A sum of squares for two coupled anharmonic coordinates

(a) A particle in two dimensions has H = −∇² + V with V = 2x⁴ + x²y²/2 + y⁴/2 − x²/4 (ħ²/2m = 1). E₀ is its lowest energy. Enclose E₀ between a sum of squares and a Gaussian.
(b) As in (a), with V = 2x⁴ + x²y²/2 + y⁴/2 − x².
(c) As in (a), with V = 2x⁴ + x²y²/2 + y⁴/2 − 2x².

Bounds are rounded outwards (lower ones down, upper ones up). Gaps and percentages come from the rounded numbers as printed.

(a) For any real vector field W, H = ΣAᵢ†Aᵢ + U with Aᵢ = ∂ᵢ + Wᵢ and U = V + div W − |W|². So E₀ ≥ min U.

W = (x, y) has div W = 2 and |W|² = x² + y², so
  U = 2x⁴ + x²y²/2 + y⁴/2 − 5x²/4 − y² + 2
    = 2(x² + y²/8 − 5/16)² + (15/32)(y² − 9/10)² + 57/40
and E₀ ≥ 57/40 > 1.42.

W = (4x/3, y) has div W = 7/3 and |W|² = 16x²/9 + y², so
  U = 2x⁴ + x²y²/2 + y⁴/2 − 73x²/36 − y² + 7/3
    = 2(x² + y²/8 − 73/144)² + (15/32)(y² − 43/54)² + 2959/1944
and E₀ ≥ 2959/1944 > 1.52.

Upper bound. Let ψ² be Gaussian with variances (α, β) and mean 0, so that its kinetic energy is 1/(4α) + 1/(4β). Here ⟨V⟩ = 6α² + αβ/2 + 3β²/2 − α/4. With α = 1/4 and β = 1/2, E₀ ≤ (1 + 1/2) + (3/8 + 1/16 + 3/8 − 1/16) = 9/4 = 2.25.

So 1.52 ≤ E₀ ≤ 2.25, a gap of 33% of the zero-point energy (2.18). Numerically (uncertified) E₀ ≈ 2.169. On the same scale the lower bounds 1.42 and 1.52 miss it by 34% and 30%, and the upper by 3.7%.

(b) W = (x, y) has div W = 2 and |W|² = x² + y², so
  U = 2x⁴ + x²y²/2 + y⁴/2 − 2x² − y² + 2
    = 2(x² + y²/8 − 1/2)² + (15/32)(y² − 4/5)² + 6/5
and E₀ ≥ 6/5 = 1.2.

Upper bound. Here ⟨V⟩ = 6α² + αβ/2 + 3β²/2 − α. With α = 3/10 and β = 2/5, E₀ ≤ (5/6 + 5/8) + (27/50 + 3/50 + 6/25 − 3/10) = 1199/600 < 2.00.

So 1.20 ≤ E₀ ≤ 2.00, a gap of 39% of the zero-point energy (2.07). Numerically (uncertified) E₀ ≈ 1.942. On the same scale the lower bound misses it by 36%, and the upper by 2.8%.

(c) W = (x, y) has div W = 2 and |W|² = x² + y², so
  U = 2x⁴ + x²y²/2 + y⁴/2 − 3x² − y² + 2
    = 2(x² + y²/8 − 3/4)² + (15/32)(y² − 2/3)² + 2/3
and E₀ ≥ 2/3 > 0.66.

Upper bound. Here ⟨V⟩ = 6α² + αβ/2 + 3β²/2 − 2α. With α = 1/3 and β = 1/3, E₀ ≤ (3/4 + 3/4) + (2/3 + 1/18 + 1/6 − 2/3) = 31/18 < 1.73.

So 0.66 ≤ E₀ ≤ 1.73, a gap of 51% of the zero-point energy (2.10). Numerically (uncertified) E₀ ≈ 1.600. On the same scale the lower bound misses it by 45%, and the upper by 6.2%.